Three qubits on a chain with antisymmetric exchange, and one mode with transverse coupling

With Pauli matrices X, Y, Z and an untruncated oscillator a, in units of a's quantum,
H = 0.5(Z₁ + Z₂ + Z₃) + 0.5(X₁Z₂ − Z₁X₂ + X₂Z₃ − Z₂X₃) + a†a + 0.5X₂(a + a†).
Bound the ground energy E from below, by sums of squares and by constraints on the ground state's moments.

Bounds are rounded outwards (lower ones down, upper ones up). Gaps and percentages come from the printed numbers.

H is real. A Ritz state with up to 6 quanta gives E ≤ −2.11803903, which is S ≈ 0.0860 below the uncoupled level at −2.032. Dropping the square A†A with A = 0.5X₂ + a leaves −0.25 + 0.5(Z₁ + Z₂ + Z₃) + 0.5(X₁Z₂ − Z₁X₂ + X₂Z₃ − Z₂X₃), so E ≥ −2.2821, a gap of 1.9 S.

Any other squares A†A may be dropped too, if what remains acts on the qubits alone. Letting A combine a, a† and qubit operators of the same symmetry gives −2.1216, closing 98% of that gap. Further terms in A, the best pair first, with the runners-up in brackets:
Z₂a and Z₂a†: −2.11871, 99.6% closed (in their place, the pair with Z₁Z₂a would reach about −2.11891 and that with Z₂Z₃a −2.11891).

Pruned and rounded, such a certificate is H = R + Σ Qᵢⱼvᵢ†vⱼ, with Q positive semidefinite and given by its lower triangle:
v = (X₂, X₁X₂, iX₁Y₂, Z₁X₂, X₂X₃, iY₂X₃, iY₂Z₃, a, a†, Z₂a),
Q = [0.284; 0.053, 0.093; −0.089, −0.064, 0.057; −0.018, −0.03, 0.021, 0.012; −0.025, −0.043, 0.03, 0.014, 0.022; 0.161, 0.116, −0.101, −0.039, −0.054, 0.185; 0.092, 0.067, −0.058, −0.022, −0.031, 0.105, 0.062; 0.437, −0.066, −0.051, 0.022, 0.031, 0.093, 0.054, 0.946; 0.063, 0.066, −0.051, −0.022, −0.031, 0.093, 0.054, 0, 0.052; 0, 0, 0, 0, 0, 0, 0, 0, 0, 0.002].
Expanding reproduces H's terms with oscillators, here up to adjoints:
X₂a: 0.437 + 0.063 = 0.5
a†a: 0.946 + 0.052 + 0.002 = 1
X₁X₂a: −0.066 + 0.066 = 0
iX₁Y₂a: 0.051 − 0.051 = 0
Z₁X₂a: 0.022 − 0.022 = 0
X₂X₃a: 0.031 − 0.031 = 0
iY₂X₃a: −0.093 + 0.093 = 0
iY₂Z₃a: −0.054 + 0.054 = 0
What remains is R = −0.767 − 0.106X₁ + 0.536Z₁ + 0.264Z₂ + 0.05X₃ + 0.5Z₃ + 0.322X₁Z₂ − 0.5(Z₁X₂ − X₂Z₃) + 0.288X₁X₃ + 0.116X₁Z₃ − 0.028Z₁X₃ − 0.178Z₂X₃ + 0.184Z₂Z₃ + 0.292X₁Z₂X₃ + 0.134X₁Z₂Z₃ − 0.078Z₁Z₂X₃ − 0.044Z₁Z₂Z₃, whose lowest eigenvalue gives E ≥ −2.168. This short version closes 70% of the first gap.

Allowing every A that is linear in the oscillator is the same as minimizing ⟨H⟩ over moments of degree 2 with all ⟨A†A⟩ ≥ 0, and gives −2.11803905. An eigenstate also has ⟨[H, O]⟩ = 0.
A ground state has ⟨O†[H, O]⟩ ≥ 0 as well, since O cannot lower its energy. One case limits the fourth moment:
O = a²: ⟨X₂a†²a + 2a†²a²⟩ ≤ 0.

With O running over the products whose commutator fits the degree, and ⟨Oᵢ†[H, Oⱼ]⟩ a positive matrix, these constraints leave the bound at −2.11803905, a gap of 2.3e-7 S, both at degree 2 (199 moments, 1 s) and at degree 4 (491 moments, 20 s). The solver's residuals are bounded with the ground state's ‖aᵏψ‖ ≤ 0.5ᵏ, which follows from taking those powers for O. Maximizing ⟨H⟩ under all the constraints gives E ≤ −2.1180389 with no trial state.

With ⟨H⟩ held below the Ritz bound, the squares and commutators of degree 4, with the limits on fourth moments, enclose these moments of the equal mixture of ground states:
moment | optimum with squares of degree 2 (uncertified) | proved
⟨Z₁⟩ | −0.568 | [−0.5678, −0.5677]
⟨Z₂⟩ | −0.843 | [−0.8432, −0.8431]
⟨Z₃⟩ | −0.568 | [−0.5678, −0.5677]
⟨X₁Z₂⟩ | −0.711 | [−0.7112, −0.7111]
⟨Z₁X₂⟩ | 0.274 | [0.2738, 0.2739]
⟨X₂Z₃⟩ | −0.274 | [−0.2739, −0.2738]
⟨Z₂X₃⟩ | 0.711 | [0.7111, 0.7112]
⟨X₂a⟩ | −0.183 | [−0.1830, −0.1829]
⟨a²⟩ | 0.091 | [0.0914, 0.0915]